Casimir inequalities for a spin-½ Heisenberg strip with four sites and four triangles per cell

Each cell n ∈ ℤ has spins aₙ, bₙ, cₙ and dₙ of length ½ (ħ = 1), and

H = Σₙ [aₙ·bₙ + aₙ·cₙ + dₙ·aₙ₊₁ + 2 (aₙ·dₙ + cₙ·aₙ₊₁ + cₙ·dₙ) + bₙ·cₙ + dₙ·bₙ₊₁].

Bound the ground-state energy per cell, e, in exact rationals by adding angular momenta.

Bounds and percentage ranges are rounded outwards (lower ends down, upper ends up), but a fraction's decimal after ≈ is rounded to the nearest. The gap and percentages come from the printed bounds.

Averaged over n, let x = ⟨aₙ·bₙ⟩, y = ⟨aₙ·cₙ + dₙ·aₙ₊₁⟩/2, z = ⟨aₙ·dₙ + cₙ·aₙ₊₁⟩/2, u = ⟨bₙ·cₙ + dₙ·bₙ₊₁⟩/2 and v = ⟨cₙ·dₙ⟩, so that e = x + 2y + 4z + 2u + 2v. A block here is two groups of spins, with one coupling inside each and one between them. The pairs in a group of total length A add up to [A(A + 1) − Σs(s + 1)]/2, and groups of lengths A ≥ B have a scalar product in [−B(A + 1), AB]. A block's lowest level, averaged over its images under the lattice's symmetries, is a linear inequality on the means, and a linear program combines these.

Single bonds give x ≥ −3/4, y ≥ −3/4, z ≥ −3/4, u ≥ −3/4 and v ≥ −3/4, so e ≥ −3/4 − 3/2 − 3 − 3/2 − 3/2 = −33/4 = −8.25.

Blocks of three spins:
- (a₁ + b₁ + c₁)² ≥ 3/4 (spin ½ or more) puts its three pairs' sum at or above (3/4 − 3×3/4)/2, so x + y + u ≥ −3/4 (the last optimum had −9/4).
- (c₁ + d₁ + a₂)² ≥ 3/4 (spin ½ or more) puts its three pairs' sum at or above (3/4 − 3×3/4)/2, so y + z + v ≥ −3/4 (was −9/4).
- a₂·(c₁ + d₂) ≥ −½×(1 + 1), so z ≥ −1/2 (was −3/4).
- c₁·(d₁ + a₂) ≥ −½×(1 + 1), so z + v ≥ −1 (was −3/2).
- b₂·(d₁ + c₂) ≥ −½×(1 + 1), so u ≥ −1/2 (was −3/4).
Then e = (x + y + u) + (y + z + v) + 2z + (z + v) + u ≥ −3/4 − 3/4 − 1 − 1 − 1/2 = −4. An optimal point is x = −1/2, y = 1/4, z = −1/2, u = −1/2, v = −1/2.

Blocks of four spins:
- b₂·(d₁ + a₂ + c₂) ≥ −½×(3/2 + 1), so x + 2u ≥ −5/4 (was −3/2).
Then e = (x + 2u) + 2(y + z + v) + 2z ≥ −5/4 − 3/2 − 1 = −15/4 = −3.75. An optimal point is x = −1/4, y = 0, z = −1/2, u = −1/2, v = −1/4. Such blocks of five or six gain nothing in x, y, z, u and v alone.

Bring in the uncoupled p = ⟨bₙ·dₙ + cₙ·bₙ₊₁⟩/2 and q = ⟨aₙ·bₙ₊₁ + bₙ·aₙ₊₁⟩/2, which must cancel in the end:
- With a₂ + b₂ of length 0 or 1, (a₂ + b₂)·(c₁ + d₁ + c₂ + d₂) + 3 a₂·b₂ is at least 0 − 9/4 = −9/4 or −3 + 3/4 = −9/4, so 3x + 2y + 2z + 2u + 2p ≥ −9/4.
- a₂·(c₁ + b₂ + d₂) ≥ −½×(3/2 + 1), so x + 2z ≥ −5/4.
- With b₁ + d₁ + a₂ of length ½ or 3/2, 3 c₁·(b₁ + d₁ + a₂) + b₁·d₁ + b₁·a₂ + d₁·a₂ is at least −9/4 − 3/4 = −3 or −15/4 + 3/4 = −3, so y + 3z + 3u + 3v + p + q ≥ −3.
- With d₁ + a₂ of length 0 or 1, −2 b₁·(d₁ + a₂) + d₁·a₂ is at least 0 − 3/4 = −3/4 or −1 + 1/4 = −3/4, so y − 2p − 2q ≥ −3/4.
- (b₁ + c₁ + a₂)² ≥ 3/4 (spin ½ or more) puts its three pairs' sum at or above (3/4 − 3×3/4)/2, so z + u + q ≥ −3/4.
Then e = (1/5)(3x + 2y + 2z + 2u + 2p) + (2/5)(x + 2z) + (2/5)(y + 3z + 3u + 3v + p + q) + (4/5)(y + z + v) + (2/5)(y − 2p − 2q) + (2/5)z + (2/5)(z + u + q) ≥ −9/20 − 1/2 − 6/5 − 3/5 − 3/10 − 1/5 − 3/10 = −71/20 = −3.55. An optimal point is x = −1/4, y = −1/20, z = −1/2, u = −2/5, v = −1/5, p = 1/5, q = 3/20.

Bring in the uncoupled r = ⟨cₙ·cₙ₊₁ + dₙ·dₙ₊₁⟩/2 and t = ⟨cₙ·dₙ₊₁⟩, which must cancel in the end:
- With c₁ + d₁ + b₂ + d₂ of length 0, 1 or 2, 4 a₂·(c₁ + d₁ + b₂ + d₂) + c₁·d₁ + c₁·b₂ + c₁·d₂ + d₁·b₂ + d₁·d₂ + b₂·d₂ is at least 0 − 3/2 = −3/2, −4 − 1/2 = −9/2 or −6 + 3/2 = −9/2, so 4x + 4y + 8z + u + v + 2p + r + t ≥ −9/2.
- With d₁ + a₂ of length 0 or 1, 2 (d₁ + a₂)·(c₁ + b₂ + d₂) + 5 d₁·a₂ is at least 0 − 15/4 = −15/4 or −5 + 5/4 = −15/4, so 2x + 5y + 4z + 2u + 2v + 2r ≥ −15/4.
- With c₁ + a₂ + d₂ of length ½ or 3/2, −3 b₂·(c₁ + a₂ + d₂) + c₁·a₂ + c₁·d₂ + a₂·d₂ is at least −3/4 − 3/4 = −3/2 or −9/4 + 3/4 = −3/2, so −3x + 2z − 6p + t ≥ −3/2.
- With c₁ + d₁ + b₂ of length ½ or 3/2, −3 d₂·(c₁ + d₁ + b₂) + c₁·d₁ + c₁·b₂ + d₁·b₂ is at least −3/4 − 3/4 = −3/2 or −9/4 + 3/4 = −3/2, so u + v − 2p − 3r − 3t ≥ −3/2.
- b₁·d₁ ≤ ½×½, so p ≤ 1/4.
- c₁·d₂ ≤ ½×½, so t ≤ 1/4.
Then e = (16/57)(4x + 4y + 8z + u + v + 2p + r + t) + (1/57)(2x + 5y + 4z + 2u + 2v + 2r) + (1/19)(−3x + 2z − 6p + t) + (10/19)(y + 3z + 3u + 3v + p + q) + (5/19)(y − 2p − 2q) + (2/19)(u + v − 2p − 3r − 3t) − (2/57)p − (1/57)t ≥ −24/19 − 5/76 − 3/38 − 30/19 − 15/76 − 3/19 − 1/114 − 1/228 = −255/76 ≈ −3.3553. An optimal point is x = −17/76, y = 3/76, z = −35/76, u = −33/76, v = −1/4, p = 1/4, q = 11/76, r = −11/76, t = 1/4.

All two-group blocks of up to six among seven consecutive spins (ordered a₁, b₁, c₁, d₁, a₂, …), with 16 unknowns, give e ≥ −3.3477 from 10 inequalities, a separate certificate that is not printed. The uncoupled p, q, r and t were picked with hindsight, by trying subsets of the means in this program's certificate.

From above, take products of blocks in which two groups at full length are coupled to their least total spin. The projection theorem gives the moments, and a bond between blocks has their product. Periods of 1 and 2 cells were searched.
- Single spins, repeated every two cells: point a₁, c₁, b₂, d₂ up and b₁, d₁, a₂, c₂ down. Then x = −1/4, y = 1/4, z = −1/4, u = −1/4 and v = −1/4, so e ≤ −7/4 = −1.75.
- Pairs, repeated every cell: couple a₁ with b₁ to a singlet, so that ⟨a₁·b₁⟩ = −3/4; likewise c₁ with d₁. Then x = −3/4, y = 0, z = 0, u = 0 and v = −3/4, so e ≤ −9/4 = −2.25.
- Up to four spins, repeated every cell: couple a₁ + c₁ (spin 1) with b₁ + d₁ (spin 1) to a singlet, so that, for example, ⟨a₁·b₁⟩ = −1/2. Then x = −1/2, y = (0 + 1/4)/2 = 1/8, z = (0 − 1/2)/2 = −1/4, u = (−1/2 + 0)/2 = −1/4 and v = −1/2, so e ≤ −11/4 = −2.75.

Numerically, locally translation-invariant density matrices on 11 spins certify e ≥ −3.149 (0.9 s for the best cluster tried), and a matrix-product state of bond dimension 32 certifies e ≤ −3.127 (0.7 s). The gap between the rational bounds −3.3477 (from all two-group blocks) and −11/4 is 0.598, about 19% of |e| ≈ 3.127. By the numerical bounds, the rational lower bound's own error is 33 to 37% of that gap.

The matrix-product state has x = −0.3961, y = 0.1635, z = −0.3964, u = −0.3130, v = −0.4234, p = 0.2203, q = 0.1304, r = −0.1111 and t = 0.1515 (uncertified). Its excess over −255/76 is the sum of each inequality's slack times its multiplier:

inequality | slack | multiplier | product
4x + 4y + 8z + u + v + 2p + r + t ≥ −9/2 | 0.1430 | 16/57 | 0.0401
2x + 5y + 4z + 2u + 2v + 2r ≥ −15/4 | 0.4947 | 1/57 | 0.0087
−3x + 2z − 6p + t ≥ −3/2 | 0.7252 | 1/19 | 0.0382
y + 3z + 3u + 3v + p + q ≥ −3 | 0.1158 | 10/19 | 0.0609
y − 2p − 2q ≥ −3/4 | 0.2121 | 5/19 | 0.0558
u + v − 2p − 3r − 3t ≥ −3/2 | 0.2018 | 2/19 | 0.0212
p ≤ 1/4 | 0.0297 | 2/57 | 0.0010
t ≤ 1/4 | 0.0985 | 1/57 | 0.0017

These products, from the rounded means, add up to 0.2276.

With coupling J on the z and v bonds, e = x + 2y + 2Jz + 2u + Jv. Keep to coupled pairs. Other blocks then matter too:
- a₂·(d₁ + c₂) ≥ −½×(1 + 1), so y ≥ −1/2.
- a₂·(c₁ + d₁ + c₂) ≥ −½×(3/2 + 1), so 2y + z ≥ −5/4.
- c₁·(a₁ + b₁ + a₂) ≥ −½×(3/2 + 1), so y + z + u ≥ −5/4.
- c₁·(b₁ + d₁ + a₂) ≥ −½×(3/2 + 1), so z + u + v ≥ −5/4.

J | optimal x, y, z, u, v | e ≥
0 to 1/2 | 1/4, −1/2, −1/4, −1/2, 0 | −7/4 − (1/2)J
1/2 to 1 | 0, −1/4, −1/2, −1/2, 0 | −3/2 − J
1 to 4 | −1/4, 0, −1/2, −1/2, −1/4 | −5/4 − (5/4)J